A sum of squares for a cluster–Ising model on an open chain of five sites

Each site has a spin ½ with Pauli matrices X, Y, Z, and a string is a product of these. Enclose the lowest eigenvalue E₀ of
  (a) H = −2X₁Z₂ − 2Z₁X₂Z₃ − 4Z₂X₃Z₄ − 2Z₃X₄Z₅ − 2Z₄X₅ − Z₁Z₂ − 3Z₂Z₃ − 3Z₃Z₄ − Z₄Z₅
  (b) H = −2X₁Z₂ − 2Z₁X₂Z₃ − 3Z₂X₃Z₄ − 2Z₃X₄Z₅ − 2Z₄X₅ − X₁X₂ − X₂X₃ − X₃X₄ − X₄X₅

Bounds are rounded outwards (lower ones down, upper ones up). Unless stated otherwise, percentages come from the rounded numbers as printed.

(a) Giving each term its own lowest eigenvalue, E₀ ≥ −20. The aim is to write the energy as a constant plus squares A†A, whose means cannot be negative. H is unchanged by the site permutation (1 5)(2 4). Average the ground state over the group that this generates, and write ≃ between operators that then have equal means. Then H ≃ −4X₁Z₂ − 4Z₁X₂Z₃ − 4Z₂X₃Z₄ − 2Z₁Z₂ − 6Z₂Z₃. In A†A, two strings with real coefficients leave a cross term only if they commute, and a relative factor i reverses that. Take
  A₁ = 3 − 8Z₂X₃Z₄ − 4iY₃Z₄ − 2Z₁X₂Z₄ + 4Z₁Y₂Y₃Z₄
    A₁†A₁ = 109 − 48Z₂X₃Z₄ − 12Z₁X₂Z₄ + 24Z₁Y₂Y₃Z₄ − 64Z₂Z₃ − 64Z₁X₂Z₃
  A₂ = 4 − 4Z₂Z₃ + 2iY₃Z₄ − 3Z₂Y₃Y₄Z₅
    A₂†A₂ = 45 − 32Z₂Z₃ − 24Z₂Y₃Y₄Z₅ − 16Z₂X₃Z₄ + 12Z₂X₄Z₅ ≃ 45 − 32Z₂Z₃ − 24Z₁Y₂Y₃Z₄ − 16Z₂X₃Z₄ + 12Z₁X₂Z₄
  A₃ = 2 − 2X₁Z₂ − iY₁
    A₃†A₃ = 9 − 8X₁Z₂ − 4Z₁Z₂
Let W = A₁†A₁ + A₂†A₂ + 8A₃†A₃, and compare it with the energy term by term:
operator | coefficient in W | in 16H
X₁Z₂ | 8·(−8) = −64 | −64
Z₁X₂Z₃ | −64 | −64
Z₂X₃Z₄ | −48 − 16 = −64 | −64
Z₁Z₂ | 8·(−4) = −32 | −32
Z₂Z₃ | −64 − 32 = −96 | −96
Z₁X₂Z₄ | −12 + 12 = 0 | 0
Z₁Y₂Y₃Z₄ | 24 − 24 = 0 | 0
1 | 109 + 45 + 8·9 = 226 | 0
So 16H ≃ W − 226. As ⟨W⟩ ≥ 0, E₀ ≥ −113/8 = −14.125.

For an upper bound, start from the state with X₁Z₂ = Z₁X₂Z₃ = Z₂X₃Z₄ = Z₄X₅ = Z₃X₄Z₅ = 1. With c = cos θ and s = sin θ, U = exp(iθG/2) has U†PU = cP + i·sPG if P anticommutes with G. Apply U in turn for
  G = Y₄Z₅, c₁ = 15/17, s₁ = 8/17
  G = Z₁Y₂, c₂ = 15/17, s₂ = 8/17
  G = Y₁, c₃ = 24/25, s₃ = 7/25
  G = Y₅, c₄ = 24/25, s₄ = 7/25
Only products of the fixed strings have nonzero means in the starting state, so ⟨X₁Z₂⟩ = c₃ = 24/25, ⟨Z₁X₂Z₃⟩ = c₂c₃ = 72/85, ⟨Z₂X₃Z₄⟩ = c₁c₂ = 225/289, ⟨Z₃X₄Z₅⟩ = c₁c₄ = 72/85, ⟨Z₄X₅⟩ = c₄ = 24/25, ⟨Z₁Z₂⟩ = s₃ = 7/25, ⟨Z₂Z₃⟩ = s₂ = 8/17, ⟨Z₃Z₄⟩ = s₁ = 8/17, ⟨Z₄Z₅⟩ = s₄ = 7/25. This gives ⟨H⟩ = −2·(24/25) − 2·(72/85) − 4·(225/289) − 2·(72/85) − 2·(24/25) − 7/25 − 3·(8/17) − 3·(8/17) − 7/25 ≤ −13.7259.

Hence −14.125 ≤ E₀ ≤ −13.7259, a gap of 2.9% of the trial energy's depth below the spectrum's mean (at 0). Numerically (uncertified) E₀ ≈ −13.8286, so the lower bound has 74% of the slack. Of the unrounded lower bound's slack in the ground state, in shares rounded to add up, the squares in turn hold 40%, 23%, 37%.

(b) Term by term, E₀ ≥ −15. Average as before. Then H ≃ −4X₁Z₂ − 4Z₁X₂Z₃ − 3Z₂X₃Z₄ − 2X₁X₂ − 2X₂X₃. Take
  A₁ = 1 − 5Z₂X₃Z₄ + iY₂Z₄ + iX₁Y₂X₃Z₄ + 2X₁X₃Z₄ + 2Z₁Y₂Y₃Z₄
    A₁†A₁ = 36 − 10Z₂X₃Z₄ + 4X₁X₃Z₄ + 4Z₁Y₂Y₃Z₄ − 10X₂X₃ − 10X₁X₂ − 20X₁Z₂ − 20Z₁X₂Z₃ + 2X₁X₃ + 8Y₁Y₂Z₃
  A₂ = 4 − X₁X₃ − 4Z₃Y₄Y₅
    A₂² = 33 − 8X₁X₃ − 32Z₃Y₄Y₅ ≃ 33 − 8X₁X₃ − 32Y₁Y₂Z₃
Let W = 4A₁†A₁ + A₂²:
operator | in W | in 20H
X₁Z₂ | 4·(−20) = −80 | −80
Z₁X₂Z₃ | 4·(−20) = −80 | −80
Z₂X₃Z₄ | 4·(−10) = −40 | −60
X₁X₂ | 4·(−10) = −40 | −40
X₂X₃ | 4·(−10) = −40 | −40
X₁X₃Z₄ | 4·4 = 16 | 0
Z₁Y₂Y₃Z₄ | 4·4 = 16 | 0
X₁X₃ | 4·2 − 8 = 0 | 0
Y₁Y₂Z₃ | 4·8 − 32 = 0 | 0
1 | 4·36 + 33 = 177 | 0
So 20H ≃ W − 177 − 20Z₂X₃Z₄ − 16X₁X₃Z₄ − 16Z₁Y₂Y₃Z₄. As ⟨W⟩ ≥ 0 and no string's mean exceeds 1 in size, E₀ ≥ (−177 − 20 − 16 − 16)/20 = −11.45.

For an upper bound, take the state with X₁Z₂ = Z₁X₂Z₃ = Z₂X₃Z₄ = Z₄X₅ = Z₃X₄Z₅ = 1. Only products of the fixed strings have nonzero means, so ⟨X₁X₂⟩ = ⟨X₂X₃⟩ = ⟨X₃X₄⟩ = ⟨X₄X₅⟩ = 0. This gives ⟨H⟩ = −2 − 2 − 3 − 2 − 2 = −11.

Hence −11.45 ≤ E₀ ≤ −11, a gap of 4.1% of the trial energy's depth below the spectrum's mean (at 0). Numerically E₀ ≈ −11.2639, so the upper bound has 59% of the slack. The squares hold 49%, 19%, and the leftover terms 32%.